A band-filling lower bound for the infinite-U Hubbard model on the lattice of corner-sharing octahedra at n = 2/3

Spin-½ electrons move on an infinite three-dimensional lattice with sites A, B and C in each cell, and the operators c are projected so that no site is doubly occupied. Each cell's bonds, with the far end's cell offset in brackets, are A–B, A–C, B–C, A–B(1,0,0), A–C(1,0,0), B–A(0,1,0), B–C(0,1,0), C–A(0,0,1), C–B(0,0,1), A–C(1,0,−1), A–B(1,−1,0), B–C(0,1,−1). Each site has eight bonds.

  H = −Σ_bonds t T_ij,

with T_ij = Σ_σ (c†_iσ c_jσ + h.c.) and n_i = n_i↑ + n_i↓. Here t = 1. There are n = 2/3 electrons per site, or 2 per cell, and e is the ground-state energy per site. How well does Pauli's principle for the projected operators bound e?

Bounds are rounded outwards (lower ones down, upper ones up), and a tiny safety margin can shift even round values. Gaps and percentages come from the printed numbers.

All sites are equivalent, so a ground state averaged over lattice symmetries and spin rotations has ⟨n_iσ⟩ = 1/3. The projected operators obey {c_iσ, c†_jσ} = δ_ij (1 − n_i,−σ), so a level ε of the hopping matrix holds at most 2/3 of an electron of each spin. For any μ,
  e ≥ (2/3)μ + 2 avg f(ε), with f = min(0, τ) and τ = (2/3)(ε − μ),
where avg is the mean over the levels.

At wave vector k the levels solve ε³ − (12 + 8 cos k₁ + 8 cos k₂ + 8 cos k₃ + 2 cos(k₁ + k₂) + 2 cos(k₁ + k₃) + 2 cos(k₁ − k₃) + 2 cos(k₁ − k₂) + 2 cos(k₂ + k₃) + 2 cos(k₂ − k₃))ε + 16 + 16 cos k₁ + 16 cos k₂ + 16 cos k₃ + 8 cos(k₁ + k₂) + 8 cos(k₁ + k₃) + 8 cos(k₁ − k₃) + 8 cos(k₁ − k₂) + 8 cos(k₂ + k₃) + 8 cos(k₂ − k₃) + 4 cos(k₁ + k₂ + k₃) + 4 cos(k₁ + k₂ − k₃) + 4 cos(k₁ − k₂ + k₃) + 4 cos(k₁ − k₂ − k₃) = 0. Let w sum the products of t over the walks of j steps from A to each site. By j:
    1: 1 on B(0,−1,0), C(0,0,−1), B, C, B(1,−1,0), C(1,0,−1), B(1,0,0), C(1,0,0). Σw² = 8.
    2: 8 on A; 4 on A(−1,0,0), A(1,0,0); 2 on 12 sites; 1 on 24 sites. Σw² = 168.
    3: 21 on 8 sites; 16 on A; 8 on 6 sites; 6 on 16 sites; 5 on 16 sites; 4 on 12 sites; 2 on 8 sites; 1 on 40 sites. Σw² = 5408.
    4: 168 on A; 104 on A(−1,0,0), A(1,0,0); 90 on 8 sites; 76 on 4 sites; 51 on 16 sites; 46 on 8 sites; 28 on 4 sites; 24 on 16 sites; 20 on A(−2,0,0), A(2,0,0); 16 on 8 sites; 13 on 32 sites; 10 on 4 sites; 8 on 8 sites; 6 on 32 sites; 3 on 16 sites; 2 on 16 sites; 1 on 56 sites. Σw² = 219240.
    5: 720 on A; 676 on 8 sites; 456 on A(−1,0,0), A(1,0,0); 432 on 4 sites; 344 on 16 sites; 272 on 8 sites; 256 on 4 sites; 252 on 16 sites; 160 on 8 sites; 118 on 32 sites; 96 on A(−2,0,0), A(2,0,0); 89 on 8 sites; 72 on 4 sites; 56 on 24 sites; 44 on 8 sites; 40 on 8 sites; 36 on 16 sites; 32 on 8 sites; 28 on 16 sites; 24 on 16 sites; 17 on 32 sites; 10 on 32 sites; 9 on 16 sites; 8 on 8 sites; 4 on 36 sites; 2 on 40 sites; 1 on 40 sites. Σw² = 10022208.
The moment M_j = avg ε^j is (−1)^j w at the start, and M_2j = Σw². These and longer walks give M_1 = 0, M_2 = 8, M_3 = −16, M_4 = 168, M_5 = −720, M_6 = 5408, M_7 = −31360 and M_8 = 219240.

A site's |t| add up to 8, so x = ε/8 lies in [−1, 1], and any polynomial p(x) ≤ f there gives a bound. It suffices that p ≤ 0 and p ≤ τ, which exact root isolation confirms. The mean of x^j is M_j/8^j, shown rounded where it is long.
  μ = 0: τ = (2/3)ε, p = −3.774x² + 2.667x − 0.472, and 0 + 2(−0.472 − 3.774 × 0.125) gives e ≥ −1.8875.
  μ = 1.1: τ = (2/3)ε − 11/15, p = −2.611x⁴ − 5.375x³ − 3.7x² + 4.372x − 0.817, and 11/15 + 2(−0.817 − 3.7 × 0.125 − 5.375 × (−0.031250) − 2.611 × 21/512) gives e ≥ −1.7040.
  μ = 0.5: τ = (2/3)ε − 1/3, p = −5.881x⁶ + 2.176x⁵ + 9.088x⁴ − 2.308x³ − 6.277x² + 3.468x − 0.489, and 1/3 + 2(−0.489 − 6.277 × 0.125 − 2.308 × (−0.031250) + 9.088 × 21/512 + 2.176 × (−0.021973) − 5.881 × 0.020630) gives e ≥ −1.6625.
For the last, with each entry rounded from its exact value:
ε | τ | f | p
−8 | −5.667 | −5.667 | −6.895
−6 | −4.333 | −4.333 | −4.335
−4 | −3.000 | −3.000 | −3.096
−2 | −1.667 | −1.667 | −1.680
0 | −0.333 | −0.333 | −0.489
2 | 1.000 | 0 | −0.014
4 | 2.333 | 0 | −0.069
6 | 3.667 | 0 | −0.047
8 | 5.000 | 0 | −0.223

Upper bounds come from trial states. Uncorrelated sites, filled at random, have energy 0. A Fermi sea with one fixed spin direction on each site (a net spin of 0.33 per site) gives e ≤ −0.9391. Separate rods holding 9/16 of the bonds, in matrix-product states of bond dimension 50, give e ≤ −0.8670. A gap is the distance from a lower bound to −0.9391, relative to the energy 0.9391 gained over the uncorrelated sites.

Higher degrees use longer walks:
highest degree allowed | μ | lower bound | gap | seconds
2 | 0 | −1.8875 | 101% | 0.1
4 | 1.1 | −1.7040 | 81% | <0.1
6 | 0.5 | −1.6625 | 77% | 0.2
8 | 0.57 | −1.5572 | 66% | 0.2
12 | 0.63 | −1.5336 | 63% | 0.2
16 | 0.56 | −1.5142 | 61% | 0.3
24 | 0.55 | −1.4980 | 60% | 0.5

Without the projection, the degree-24 bound on the free band is −2.2939, a gap of 144%. The table's last row closes 59% of that.

Anderson's bound instead spreads one cell of H − μN over equivalent terms of an operator h on the sites A011 B101 C110 A111 B111 C111, numbered from 1, and takes its lowest level over all particle numbers. Sites are named by position, so B100 is site B of cell (1,0,0). The best weights, at μ = 2.22, round to
  h = −12(T_12 + T_13 + T_15 + T_16 + T_23 + T_24 + T_26 + T_34 + T_35 + T_45 + T_46 + T_56)/12 − 6.66(n_1 + n_2 + n_3 + n_4 + n_5 + n_6)/6.
With 0, 1, 2, … electrons the lowest levels are about 0.00, −5.11, −8.69, −8.743, −8.742, −8.55, −6.66. The proved minimum gives e ≥ [−8.7434 + 2.22 × 2]/3 ≥ −1.4345. A separate certificate, not shown, has less rounded coefficients, and its own minimum over all particle numbers gives −1.4341.
Below, n varies, and new upper bounds are from mean-field states.
n | no projection | degree 24 | cluster | upper bound
1/8 | −0.7809 | −0.7720 | −1.0001 | −0.6655
1/4 | −1.3430 | −1.2948 | −1.7454 | −1.0390
1/2 | −2.0937 | −1.7204 | −1.8045 | −1.1086
2/3 | −2.2939 | −1.4980 | −1.4341 | −0.9391
3/4 | −2.3113 | −1.3032 | −1.2171 | −0.7811
7/8 | −2.2975 | −0.8166 | −0.7501 | −0.4465
The cluster beats the degree-24 bound at n = 2/3, 3/4 and 7/8.

Result: −1.4341 ≤ e ≤ −0.9391, a gap of 53%. The lower bound comes from the separate certificate for the cluster.